The vertical singlet–triplet gap of the cyclopentadienyl anion, by partitioning

The cyclopentadienyl anion, C₅H₅⁻, is the planar ring CH–CH–CH–CH–CH, numbered 1 to 5 in that order. The ring atoms lie on a circle in the yz plane, with z pointing from its centre to C1 and numbers increasing from +z towards +y, and outside bonds are radial. Its bonds, and their symmetric copies, are C1–C2 = 1.42 and C–H = 1.09 Å. Ĥ is the Coulomb Hamiltonian of 6 π electrons (30 more are frozen) in 5 orbitals: π₁² π₂² π₃² of Hartree–Fock (RHF) in cc-pVDZ, and the 2 virtual π combinations closest to the STO-3G space. Its rounded integrals define a finite-basis problem, not the continuum one. Energies are in mEh, with totals counted from E(RHF) = −192.206 Eh. The Fock levels are π₁ −264, π₂ −56, π₃ −56, π₄ 581 and π₅ 581. Percentages are uncertified weights of vectors in excitations i → a of the RHF determinant (only the largest are listed). The active orbitals are then relaxed to minimize the mean energy of the two states below (CASSCF), and keep their names.

Bound G = E(triplet) − E(singlet) between the lowest states of each spin in these orbitals (labels in C₂v), from growing sets of perturbatively selected configurations. Bounds are rounded outwards. Widths are taken from the printed bounds; other table entries, intermediate steps and diagnostics use unrounded values.

As an exception, the bounds on G come from the printed bounds on the two energies. The Ritz bound U is rounded up.

Each set starts from the heaviest configuration in its spin's lowest state, as found by an untimed diagonalization. The kept configurations give a Ritz bound U, with residual r. Replacing Ĥ's block among the others by anything smaller gives a lower bound, as a small Schur complement. Two choices are a flat floor q, and a scaled diagonal U + κ(D − U), with D each configuration's mean energy. The best q and κ are found from that whole block, and proved by Cholesky factorizations. For small r, the scaled bound is usually about U − e₂/κ, where e₂ = Σr²/(D − U) is the second-order correction.

The singlet (28 ¹A₁ states) starts from RHF's occupations. Its largest second-order terms are 10.7 (π₂ π₃ → π₄ π₅), 6.55 (π₂² → π₄²) and 6.45 (π₃² → π₅²). With a residual norm of 179.75 and q = 224, the flat bound is 112.87 − √(111.13² + 179.75²) ≈ −98.5.
kept | ms | U | ‖r‖ | q | flat bound | e₂ | κ | scaled bound | state that limits κ
1 | 6 | 1.8 | 180 | 224 | −98.5 | 46.3 | 0.49 | −75.1 | 33% π₂ → π₄
3 | 4 | −7.8 | 156 | 231 | −85.2 | 32.7 | 0.52 | −63.1 | 44% π₂ → π₄
4 | 4 | −13.3 | 145 | 248 | −77.7 | 26.8 | 0.56 | −56.9 | 37% π₂ → π₄
6 | 4 | −22.6 | 123 | 262 | −69.5 | 17.4 | 0.64 | −48.9 | 48% π₂ → π₄
9 | 5 | −32.5 | 92.8 | 276 | −60.8 | 8.84 | 0.68 | −46.0 | 45% π₂ → π₄
13 | 5 | −41.3 | 38.4 | 290 | −46.3 | 1.15 | 0.74 | −43.0 | 39% π₂ → π₄
With 9 kept, the scaled bound is 3.6 under the uncertified −42.396, and the flat one 18. Plain U − e₂ is no bound: with 3 kept it gives −40.5, above that −42.396.

The triplet (21 ³A₁ states) starts from π₂ → π₄. Left outside is a state that is 87% π₃ → π₅, too low for a useful κ. With a residual norm of 151.09 and q = 187, the flat bound is 196.13 − √(9.13² + 151.09²) ≈ 44.7.
kept | ms | U | ‖r‖ | q | flat bound | e₂ | κ | scaled bound | state that limits κ
1 | 2 | 205.3 | 151 | 187 | 44.7 | – | – | – | 87% π₃ → π₅
2 | 4 | 193.5 | 141 | 200 | 55.3 | 38.4 | 0.07 | 72.0 | 89% π₃ → π₅
3 | 4 | 188.2 | 132 | 454 | 131.8 | 25.9 | 0.61 | 144.2 | 48% π₂ π₃ → π₄ π₅
7 | 4 | 175.6 | 107 | 577 | 147.6 | 16.7 | 0.67 | 150.9 | 29% π₂² π₃ → π₄² π₅
10 | 4 | 167.0 | 78.0 | 594 | 150.3 | 6.87 | 0.70 | 155.5 | 41% π₁ π₃ → π₄²
13 | 5 | 163.6 | 61.4 | 610 | 153.9 | 4.22 | 0.75 | 157.1 | 42% π₁ π₃ → π₄²
With 10 kept, the scaled bound is 3.3 under the uncertified 158.842, and the flat one 8.5. Plain U − e₂ is no bound: with 3 kept it gives 162.3, above that 158.842.

Factorizations show that no other symmetry of either spin in this space falls below its bound. Row by row, with the better lower bound, G lies in [42.9, 280.4], [79.8, 256.6], [157.5, 245.1], [173.5, 224.5], [188.0, 213.0] and [198.4, 206.6]. The last is [5.39, 5.63] eV, with a width of 4.1% of the uncertified |G| = 201.2 mEh. In this space the singlet is lower, as row 1 is the first to show.